Ground-state bootstrap of a loop of three Josephson junctions

Superconducting islands 1 and 2 and the ground, 0, are joined by the junctions 1–0, 1–2 and 2–0. A junction of the default area, 1, has capacitance C and Josephson energy 3, in units of e²/2C. H = 4nᵀc⁻¹n + V, where c is the capacitance matrix in units of C, nⱼ = −i ∂/∂φⱼ counts Cooper pairs, with no cut-off, and
  V = −3 cos φ₁ − 3 cos φ₂ − 3 cos(φ₁ − φ₂).
Bound the ground energy E₀ on both sides.

Bounds, including derived ones, are rounded outwards (lower ones down, upper ones up). Gaps and growth factors come from the printed numbers.

Here c = [2, −1; −1, 2], so the charging energy is (8n₁² + 8n₁n₂ + 8n₂²)/3. The ground state is invariant under (φ₁, φ₂) → (−φ₁, −φ₂) and (φ₁, φ₂) → (φ₂, φ₁). For an angle θ, write i[H, θ] = 2κm with [θ, m] = i, and V′ = i[m, V]. The stationarity of m sin tθ is the recursion 2κt⟨m cos tθ m⟩ = ⟨V′ sin tθ⟩ − ½κt³⟨cos tθ⟩. For instance, at t = 1:
  θ = φ₁: κ = 8/3, m = n₁ + 0.5n₂, V′ = 3 sin φ₁ + 1.5 sin φ₂ + 1.5 sin(φ₁ − φ₂)
    ⟨m cos θ m⟩ = (18 − 16⟨cos φ₁⟩ + 9⟨cos φ₂⟩ − 18⟨cos 2φ₁⟩ − 9⟨cos(φ₁ + φ₂)⟩ + 9⟨cos(φ₁ − φ₂)⟩ − 9⟨cos(2φ₁ − φ₂)⟩)/64
  θ = φ₁ − φ₂: κ = 8/3, m = 0.5n₁ − 0.5n₂, V′ = 1.5 sin φ₁ − 1.5 sin φ₂ + 3 sin(φ₁ − φ₂)
    ⟨m cos θ m⟩ = (18 + 9⟨cos φ₁⟩ + 9⟨cos φ₂⟩ − 16⟨cos(φ₁ − φ₂)⟩ − 9⟨cos(2φ₁ − φ₂)⟩ − 9⟨cos(φ₁ − 2φ₂)⟩ − 18⟨cos(2φ₁ − 2φ₂)⟩)/64

For a real periodic F, H is the local energy ε = (H exp F)/exp F plus a positive form in the operators ∂ⱼ − ∂ⱼF. Take
  F = 0.6 cos φ₁ + 0.6 cos φ₂ + 0.6 cos(φ₁ − φ₂)
  ∂₁F = −0.6 sin φ₁ − 0.6 sin(φ₁ − φ₂)
  ∂₂F = −0.6 sin φ₂ + 0.6 sin(φ₁ − φ₂)
  ε = −1.44 − 1.88 cos φ₁ − 1.88 cos φ₂ + 0.48 cos 2φ₁ + 0.48 cos(φ₁ + φ₂) − 1.88 cos(φ₁ − φ₂) + 0.48 cos 2φ₂ + 0.48 cos(2φ₁ − φ₂) + 0.48 cos(φ₁ − 2φ₂) + 0.48 cos(2φ₁ − 2φ₂)
A sum of squares proves ε ≥ −4.98, so E₀ ≥ −4.98. With more harmonics,
  F = 0.74 cos φ₁ + 0.74 cos φ₂ − 0.06 cos(φ₁ + φ₂) + 0.74 cos(φ₁ − φ₂) − 0.06 cos(2φ₁ − φ₂) − 0.06 cos(φ₁ − 2φ₂)
  ε = (−4188 − 2628 cos φ₁ − 2628 cos φ₂ + 1369 cos 2φ₁ + 442 cos(φ₁ + φ₂) − 2628 cos(φ₁ − φ₂) + 1369 cos 2φ₂ + 27 cos 3φ₁ − 333 cos(2φ₁ + φ₂) + 442 cos(2φ₁ − φ₂) − 333 cos(φ₁ + 2φ₂) + 442 cos(φ₁ − 2φ₂) + 27 cos 3φ₂ − 333 cos(3φ₁ − φ₂) + 27 cos(2φ₁ + 2φ₂) + 1369 cos(2φ₁ − 2φ₂) − 333 cos(φ₁ − 3φ₂) − 333 cos(3φ₁ − 2φ₂) − 333 cos(2φ₁ − 3φ₂) + 27 cos(4φ₁ − 2φ₂) + 27 cos(3φ₁ − 3φ₂) + 27 cos(2φ₁ − 4φ₂))/1875
Now ε ≥ −4.7, so E₀ ≥ −4.7.

At level L, an operator O combines products of up to L of V's exponentials, and of up to L − 1 with one nⱼ. Every state has ⟨O†O⟩ ≥ 0, and the ground state is stationary and has ⟨O†[H, O]⟩ ≥ 0 too. The least and greatest ⟨H⟩ that they allow bound E₀, by exactly checked semidefinite duals. The gap is from the lower bound to the best trial energy, relative to the energy gained from V, −E₀ ≈ 4.47.

L | operators | lower, from ⟨O†O⟩ alone | lower | upper | gap | seconds
1 | 9 | −4.97 | −4.86 | none | 0.088 | 0.1
2 | 33 | −4.512 | −4.478 | −3.10 | 0.0027 | 0.2
3 | 75 | −4.4744 | −4.46595 | −4.30 | 2.7×10⁻⁵ | 1
4 | 135 | −4.4679 | −4.4658314 | −4.387 | 2.7×10⁻⁷ | 8

Trial states give E₀ ≤ −3.89 (a product state) and E₀ ≤ −4.4658302 (all |nⱼ| ≤ 15). With constraints left out at level 2:

restriction | lower | distance from the best trial energy grows by
no exponential multiplies an nⱼ | −4.59 | ×10
only multiples of one term's angle | −4.482 | ×1.3
⟨O†[H, O]⟩ ≥ 0 only at level 1, stationarity kept | −4.511 | ×3.7
no new operator uses φ₁ or φ₂ | −4.68 | ×18
no new operator uses φ₁ − φ₂ | −4.497 | ×2.6

The constraints bound other means too. The last two columns are uncertified.

mean of | certified at level 2, with ⟨H⟩ ≤ the trial energy | an optimum of ⟨O†O⟩ ≥ 0 at level 1 | product state
cos φ₁ | [0.719, 0.731] | 0.73 | 0.74
cos(φ₁ − φ₂) | [0.718, 0.731] | 0.73 | 0.55
n₁² | [0.504, 0.528] | 0.40 | 0.41
n₁n₂ | [−0.268, −0.248] | −0.20 | 0 within 10⁻⁴

O = −sin φ₁ − sin φ₂ has zero mean, ⟨O[H, O]⟩ ≤ 4.927 and ⟨O²⟩ ≥ 1.048, so E₁ − E₀ ≤ 4.702 (diagonalization gives 4.179). With a flux phase of π/2 on junction 1–2 instead, level 2 and a trial state put E₀ in [−3.6348, −3.6262], higher by at least 0.831. With a flux phase of π on junction 1–2 instead, level 2 and a trial state put E₀ in [−2.0107, −2.0084], higher by at least 2.45. Second-order perturbation theory gives −5.063, which is provably too low. The harmonic approximation min V + ½Σω, with min V ≈ −9 and ω ≈ 4.90, 4.90, gives −4.1, which is provably too high.